Weighted clusters for the spin-1/2 XXZ model on a modulated dice lattice, J = (1, 0.3), Δ = −0.25

Spins 1/2 sit on an infinite dice lattice with a periodic pattern of couplings. Its 2D cell has nine sites (A, B1, B2, C1 to C6), and C1(0,−1) is C1 shifted by (0,−1) cells. Each cell's 18 bonds form two symmetry classes:
class 1, J₁ = 1: A–C1(0,−1), A–C2, A–C3, A–C4(0,−1), A–C5, A–C6 (making six-arm stars)
class 2, J₂ = 0.3: B1–C1, B1–C2, B1–C3, B1–C4, B1–C5(1,0), B1–C6(1,0), B2–C1(−1,0), B2–C2(−1,1), B2–C3, B2–C4, B2–C5, B2–C6(0,1) (making a connected net)
H = Σ J (SˣᵢSˣⱼ + SʸᵢSʸⱼ + Δ SᶻᵢSᶻⱼ) counts each bond once, with Δ = −0.25 and ħ = 1. Bound the ground-state energy per site, e.

Bounds are rounded outwards (lower ones down, upper ones up), and the levels in the term-by-term sum down. Unless stated otherwise, gaps and percentages come from the printed numbers.

Let t₁, t₂ be the means of ⟨SˣSˣ + SʸSʸ⟩ over each class and z₁, z₂ those of ⟨SᶻSᶻ⟩ over each class. Then e = (2/3)t₁ + 0.4 t₂ − (1/6)z₁ − 0.1 z₂. One bond splits by its total Sᶻ, with levels −0.4375, 0.5625, −0.0625 in class 1; −0.13125, 0.16875, −0.01875 in class 2. Term by term, e ≥ −(2/3) × 0.4375 − (4/3) × 0.1313 > −0.4668.

Any state bounds e from above. These repeat a unit along the given cell vectors, perhaps with commuting or disjoint gates on top, so that interval arithmetic can evaluate them on the infinite lattice.
optimized unit | repeated by | e ≤
nine unentangled spins | (1,0) (0,1) | −0.2666
nine spins with 18 commuting gates exp(−iθSᶻSᶻ), one a bond, in local axes | (1,0) (0,1) | −0.2782
one 16-site and one 11-site cluster | (1,1) (1,−2) | −0.2790
one 16-site and one 11-site cluster joined by six 4-site gates | (1,0) (1,−3) | −0.2807

For Anderson's cluster bound, spread one cell's total couplings, 6 for t₁, 3.6 for t₂, −1.5 for z₁ and −0.9 for z₂, over the matching terms in a cluster, to make an operator W. Averaged over its symmetry copies, ⟨W⟩ = 9e in the ground state, so e ≥ λ/9 for its lowest eigenvalue λ. The weights can be tuned, and other terms added with weights that cancel over equivalent places, since neither changes that average. These are six of 47 clusters tried with tuned weights, each the best trade-off of bound and simplicity in its size range, except V, picked as a weaker contrast:
I, a class-2 bond with three of its seven neighbours: B1, C1, C4, A(0,1), B2(1,0)
II, A with four of its six neighbours and two further sites: A, C5, C1(0,−1), C3, C6, B2, B1(−1,0)
III, A with its six neighbours and two further sites: A, C5, C1(0,−1), C3, C6, C2, C4(0,−1), B2, B1(−1,0)
IV, A with its six neighbours and five further sites: A, C5, C1(0,−1), C3, C6, C2, C4(0,−1), B2, B1(−1,0), C1(−1,0), B1, B2(0,−1)
V, a class-2 square with six of its ten neighbours and two further sites: B1, C3, B2, C4, A, A(0,1), C3(0,1), C4(0,−1), C1, C2, C5, C6(0,1)
VI, A with its six neighbours and six further sites: A, C2, C3, C5, C6, C1(0,−1), C4(0,−1), B1, B2, B1(−1,0), B1(0,−1), B2(0,−1), B2(1,−1)

The table has certified lower bounds on e, with the number of free weights in brackets. The gap is from a row's best bound to the best trial state's energy, relative to that energy's magnitude, 0.2807.
cluster | sites | bonds by class | equal weights | tuned weights | added pair terms | added four-site terms | gap | seconds
I | 5 | 2+3 | −0.3232 | −0.3199 (6) | −0.3199 (8) | −0.3199 (14) | 14% | 0.1
II | 7 | 4+4 | −0.3052 | −0.3033 (6) | −0.3030 (8) | −0.3030 (14) | 7.9% | 0.3
III | 9 | 6+4 | −0.2994 | −0.2961 (8) | −0.2943 (24) | not run | 4.8% | 0.7
IV | 12 | 6+10 | −0.2938 | −0.2916 (14) | −0.2903 (42) | not run | 3.4% | 5
V | 12 | 8+8 | −0.2982 | −0.2969 (6) | −0.2968 (8) | not run | 5.7% | 2
VI | 13 | 6+12 | −0.2901 | none free | none free | not run | 3.3% | 0.5
The 9 sites of III beat the 12 of V by 0.0025.

Number the sites of IV from 1 to 12. Each row's terms share its weight evenly.
for | terms | equal weight | mean in a ground state of that W | tuned weight
t₁ | 1–2 | 1 | −0.275 | 1.3
t₁ | 1–3 | 1 | −0.291 | 0.3
t₁ | 1–4, 1–5 | 2 | −0.276 | 3.5
t₁ | 1–6, 1–7 | 2 | −0.279 | 0.9
t₂ | 2–8, 2–9 | 0.72 | −0.284 | 1.2
t₂ | 4–8, 5–9 | 0.72 | −0.275 | 1.4
t₂ | 4–11, 5–12 | 0.72 | −0.299 | 0.7
t₂ | 6–11, 7–12 | 0.72 | −0.317 | −0.3
t₂ | 8–10, 9–10 | 0.72 | −0.319 | 0.6
z₁ | 1–2 | −0.25 | −0.034 | −0.5
z₁ | 1–3 | −0.25 | −0.043 | 0.4
z₁ | 1–4, 1–5 | −0.5 | −0.034 | −1.9
z₁ | 1–6, 1–7 | −0.5 | −0.037 | 0.5
z₂ | 2–8, 2–9 | −0.18 | −0.043 | −0.4
z₂ | 4–8, 5–9 | −0.18 | −0.040 | −0.5
z₂ | 4–11, 5–12 | −0.18 | −0.054 | −0.1
z₂ | 6–11, 7–12 | −0.18 | −0.070 | 0.4
z₂ | 8–10, 9–10 | −0.18 | −0.076 | −0.3
Equal weights let t₂ be −0.319 on 8–10 but −0.275 on the equivalent 4–8. Tuning gives these two terms the weights 0.30 and 0.70, and both means become −0.290 in a mixture of the tuned W's lowest states. For total Sᶻ = 0, 1, 2, 3, 4, W's lowest levels are −2.6247, −2.5990, −2.5144, −2.3489, −2.0506, and no other sector goes below the least of them. With these rounded weights, interval Cholesky factorization proves W ≥ −2.6247, so e ≥ −0.2917. The table's −0.2916 comes from a separate certificate, with the weights tuned to seven decimals.

That optimum still tells apart operators that the lattice makes equivalent. Added terms equalize the sets (a), (b) and (c) in turn, each the best of up to four tried, using eight of the 28 further free weights.
set | added terms | mean just before its turn | weight
(a) | SˣSˣ + SʸSʸ on 2–11, 2–12 | −0.251 | 0.08
(a) | SˣSˣ + SʸSʸ on 3–11, 3–12 | −0.281 | −0.17
(a) | SˣSˣ + SʸSʸ on 4–9, 5–8 | −0.251 | 0.17
(a) | SˣSˣ + SʸSʸ on 6–8, 7–9 | −0.257 | −0.08
(b) | Sᶻ₃Sᶻ₈, Sᶻ₃Sᶻ₉ | −0.020 | −0.17
(b) | Sᶻ₅Sᶻ₁₁, Sᶻ₄Sᶻ₁₂ | −0.010 | 0.24
(b) | Sᶻ₇Sᶻ₈, Sᶻ₆Sᶻ₉ | −0.013 | −0.01
(b) | Sᶻ₇Sᶻ₁₁, Sᶻ₆Sᶻ₁₂ | −0.035 | −0.06
(c) | SˣSˣ + SʸSʸ on 2–4, 2–5 | 0.265 | −0.08
(c) | SˣSˣ + SʸSʸ on 3–6, 3–7 | 0.278 | 0.16
(c) | SˣSˣ + SʸSʸ on 4–6, 5–7 | 0.263 | −0.08
The 18 earlier weights are now 1.19, 0.47, 3.82, 0.52, 0.56, 1.39, 0.56, −0.12, 1.21, −0.4, 0.1, −2.14, 0.94, 0.19, −0.47, 0.16, 0.11, −0.89. With this rounding, W ≥ −2.6196, so e ≥ −0.2911, a gain of 0.0006. With unrounded weights, the three steps bring 51%, 26% and 23% of the gain. The table's −0.2903 comes from a separate certificate, with all 42 free weights tuned to seven decimals.

The best lower bound is the table's entry for VI with equal weights, whose certificate isn't printed. So −0.2901 ≤ e ≤ −0.2807, which is 0.0141 to 0.0235 below the unentangled state's −0.2666. Quantum Monte Carlo on 900 sites at temperature 1/40 gives an uncertified −0.2822 ± 0.0001, 84% of the way from the lower bound to the upper.
uncertified mean | optimum of cluster VI | best trial state | difference × coefficient in e
t₁ | −0.2758 | −0.2778 | −0.0013
t₂ | −0.2913 | −0.2578 | 0.0134
z₁ | −0.0345 | −0.0343 | −0.00003
z₂ | −0.0462 | −0.0184 | −0.0028
The last column adds up to 0.0093, which differs from cluster VI's gap of 0.0094 owing to rounding.

Retuning cluster IV, without added terms, at other values of Δ gives these bounds, beside its uncertified means:
Δ | e ≥ | t₁ | t₂ | z₁ | z₂
−0.85 | −0.2706 | −0.28 | −0.28 | −0.03 | −0.03
−0.65 | −0.2767 | −0.28 | −0.28 | −0.03 | −0.03
−0.45 | −0.2837 | −0.28 | −0.29 | −0.03 | −0.04
−0.05 | −0.3006 | −0.28 | −0.29 | −0.04 | −0.05
0.15 | −0.3107 | −0.28 | −0.30 | −0.04 | −0.06
0.55 | −0.3345 | −0.27 | −0.30 | −0.05 | −0.08
Used as a trial state at another Δ, the original ground state has energy e + ((2/3)z₁ + 0.4 z₂)(Δ + 0.25), which can't be below that row's bound. Since e ≤ −0.2807, Δ = 0.55 gives (2/3)z₁ + 0.4 z₂ ≥ (−0.3345 + 0.2807)/0.8 ≥ −0.068 and Δ = −0.85 gives (2/3)z₁ + 0.4 z₂ ≤ (−0.2706 + 0.2807)/(−0.6) ≤ −0.016.